Relaxation rate of a birth–death process with saturable gain

A count n = 0, 1, 2, … rises by one at rate b(n) = 4(n + 1)/(n + 2) (saturable gain) and falls by one at rate d(n) = 0.5n + 8n²/(n² + 9) (decay + sigmoidal predation). Bound the generator's gap Δ, with no cut-off on n.

Bounds are rounded outwards (lower ones down, upper ones up), and the constant B in Hardy's inequality is rounded up. Percentages come from the printed bounds.

For any observable f, the differences f(n+1) − f(n) decay under a tridiagonal matrix whose row n is −d(n), a(n) = b(n) + d(n+1), −b(n+1). Constants drop out, so its lowest level is Δ. A positive trial vector with successive ratios v(n) gives Chen's Barta-type bound Δ ≥ inf κ(n), κ = a(n) − d(n)/v(n−1) − b(n+1)v(n).
With v = 1, κ = (n⁶ + 7n⁵ + 27n⁴ + 397n³ + 1726n² + 2862n + 684)/[2(n + 2)(n + 3)(n² + 9)(n² + 2n + 10)], and runs 19/30, 1.83, 1.84, 1.49, 1.17, 0.946, 0.803, 0.711, 0.650, 0.609, 0.581, 0.561, 0.547, 0.537, …. Its least value is further out, at n = 59, so Δ ≥ 0.499.
With v = 51/50, κ = (25n⁷ + 1646n⁶ + 11376n⁵ + 41626n⁴ + 517517n³ + 2190048n² + 3574422n + 798660)/[2550(n + 2)(n + 3)(n² + 9)(n² + 2n + 10)], and runs 0.58, 1.79, 1.84, 1.53, 1.24, 1.04, …. Its least value is at n = 0, so Δ ≥ 0.58.

From π(n+1)/π(n) = b(n)/d(n+1), the equilibrium π runs 0.2066, 0.3179, 0.2449, 0.1336, 0.0600, 0.0239, 0.0087, 0.0030, …, with median 1. Hardy's inequality gives Δ ≥ 1/(4B), where B is the largest product of a tail's probability and the resistance Σ1/(πb) between it and the median. From the unrounded π, the largest on each side are 1/b(0) = 1/2 for n = 0 and 0.2306 × 2.541 for n ≥ 3. So Δ ≥ 1/(4 × 0.586) ≥ 0.426.

To force κ ≥ x, take p(n) = b(n+1)v(n) from the pivots p(n) = a(n) − x − b(n)d(n)/p(n−1). Long values of b, d and a are shown to five digits, but used unrounded:
n | b | d | a | p at x = 1.43, rounded down | at 1.44, up
0 | 2 | 0 | 3.3 | 1.87 | 1.86
1 | 8/3 | 1.3 | 239/39 | 2.844 | 2.825
2 | 3 | 45/13 | 8.5 | 3.418 | 3.385
3 | 3.2 | 5.5 | 10.32 | 3.74 | 3.681
4 | 10/3 | 7.12 | 1195/102 | 3.939 | 3.829
5 | 24/7 | 285/34 | 449/35 | 4.102 | 3.883
6 | 3.5 | 9.4 | 399/29 | 4.308 | 3.846
7 | 32/9 | 595/58 | 9572/657 | – | 3.646
8 | 3.6 | 804/73 | 15.3 | – | 2.986
9 | 40/11 | 11.7 | 15.976 | – | 0.2876
10 | 11/3 | 1345/109 | 6479/390 | – | −142.1
As p(6) ≥ (6/5)b(7), continue with v = 6/5. Then κ(7 + j) − 1.43 ≥ (25j⁷ + 1281j⁶ + 28359j⁵ + 346275j⁴ + 2500170j³ + 10772154j² + 26614436j + 30912000)/[300(j + 10)(j + 9)(j² + 16j + 73)(j² + 14j + 58)] ≥ 0, so Δ ≥ 1.43. The pivot −142.1 shows that a finite block has a level at or below 1.44, so Δ ≤ 1.44.

The same two tests, with x optimized:
pivots kept | tail v | Δ ≥ | Δ ≤ | width over the best upper bound | seconds
2 | 11/10 | 1.18 | 2.38 | 84% | 0.3
5 | 8/7 | 1.4321 | 1.60 | 12% | 0.3
7 | 8/7 | 1.43547 | 1.477 | 2.9% | 0.3
9 | 9/8 | 1.43633 | 1.4444 | 0.56% | 0.3
11 | 10/9 | 1.43640 | 1.4377 | 0.091% | 0.3
14 | 11/10 | 1.43641 | 1.43647 | 0.0042% | 0.3
16 | 11/10 | 1.43641 | 1.43642 | <0.001% | 0.3

So 1.43641 ≤ Δ ≤ 1.43642, a width of under 0.001% of the upper bound. Hardy reaches 30% of that bound, and v = 51/50 reaches 40%. The test function n has ⟨b⟩/Var n ≈ 2.75/1.88, about 1.02 times that bound (uncertified).